Spin-polarized electrons in a Landau level at ν = 1/2 with V₁ repulsion: bounds in the thermodynamic limit

Spin-polarized electrons are restricted to a Landau level of the infinite plane, at filling ν = 1/2. Pairs of relative angular momentum m have the energy V₁ = 1, and the others none. The magnetic length is 1. Bound e, the least energy per particle of a translation-invariant state.

Bounds are rounded outwards (lower ones down, upper ones up). Gaps come from the printed numbers.

Uniform Hartree–Fock has e₀ = 2ν Σ V_m = 1. Fourier components b_G of the local filling add Σ b_G² U(G)/(2ν), where U = 4 Σ V_m L_m(G²) exp(−G²/2) = (4 − 4 G²) exp(−G²/2). These periodic states (the crystals are triangular), averaged over translations, bound e from above. Each shows its first shells with |b_G| > 0.002, with U at the unrounded G, and r collects the other shells and the rounding.
Stripes of wave number 1.75, G ≈ 1.75, 5.25, 8.75: e₀ + 1·[2·0.318²·(−1.784) + 2·0.106²·(−0.0001) + 2·0.064²·(−7×10⁻¹⁵) + r] ≤ 0.639, with r ≈ −0.0007.
Electron crystal, G ≈ 1.90, 3.30, 5.04: e₀ + 1·[6·0.199²·(−1.714) + 6·0.043²·(−0.171) + 12·0.005²·(−0.0003) + r] ≤ 0.590, with r ≈ −0.001.
Two-electron bubbles, G ≈ 1.35, 2.33, 2.69: e₀ + 1·[6·0.173²·(−1.314) + 6·0.045²·(−1.169) + 6·0.068²·(−0.665) + r] ≤ 0.728, with r ≈ −0.0034.
Three-electron bubbles, G ≈ 1.10, 1.90, 2.20: e₀ + 1·[6·0.169²·(−0.457) + 6·0.053²·(−1.714) + 6·0.066²·(−1.367) + r] ≤ 0.855, with r ≈ −0.003.

The pair projector on m has the Fourier transform 4π L_m(q²) exp(−q²/2), with Laguerre's L_m. A positive-definite interaction costs at least its Hartree energy less its self-energy, which for that projector is ν − (−1)^m per particle. Pairs with even m don't occur, so their energies can be changed freely, and the others can be lowered. So use any pair energies w_m with w_m ≤ V_m for odd m and P(x) = Σ w_m L_m(x) ≥ 0 for x = q² ≥ 0. Then e ≥ −(1/2) Σ_even w_m + (3/2) Σ_odd w_m.
With w₀, …, w₈ = 2.048, 1, 0.585, 0, 0.178, 0, −0.077, −0.036, 0, Σ w_m L_m(x) = 3.698 − 2.168 x − 0.258 x²/2! + 2.088 x³/3! − 2.237 x⁴/4! + 1.218 x⁵/5! − 0.329 x⁶/6! + 0.036 x⁷/7!. An exact root count shows P ≥ 0, with local minima of 0.00012 at q ≈ 1.87, 0.00067 at q ≈ 2.36 and 22 at q ≈ 4.90. So e ≥ (−1/2)·2.734 + (3/2)·0.964 ≥ 0.079.

The table gives the best such bound, with w_m to six places, as more m are used. It also describes the dual optimum (uncertified): the rings where P = 0, which carry all its structure factor, and its pairs per particle in each channel, which would be 1 without correlations.
m ≤ | e ≥ | gap | first rings, q | pairs, m = 1, 3, … | time
0 | 0.000 | 144% | – | – | 8 ms
2 | 0.000 | 144% | – | – | 0.3 s
4 | 0.000 | 144% | – | – | 0.2 s
6 | 0.000 | 144% | – | – | 0.2 s
8 | 0.079 | 125% | 1.87, 2.36, 4.92 | 0.08, 2.35, 0.75, 0 | 0.2 s
12 | 0.083 | 124% | 1.86, 2.34, 4.84 | 0.08, 2.34, 0.73, 0 | 0.2 s
20 | 0.083 | 124% | 1.86, 2.34, 4.83 | 0.08, 2.34, 0.73, 0 | 0.5 s
32 | 0.083 | 124% | 1.85, 2.31, 4.84 | 0.08, 2.34, 0.70, 0.002 | 0.6 s
So 0.083 ≤ e ≤ 0.590, with the lower bound from the row m ≤ 12, whose own certificate isn't printed. Gaps are shares of e₀ − 0.590 = 0.41, and include the trial state's error.

Other fillings, with m ≤ 20:
ν | e ≥ | e ≤ | best state tried
1/6 | 0.000 | 0 | Laughlin 1/3 with quasiholes
1/4 | 0.000 | 0 | Laughlin 1/3 with quasiholes
1/3 | 0.000 | 0 | Laughlin 1/3
2/5 | 0.000 | 0.294 | electron crystal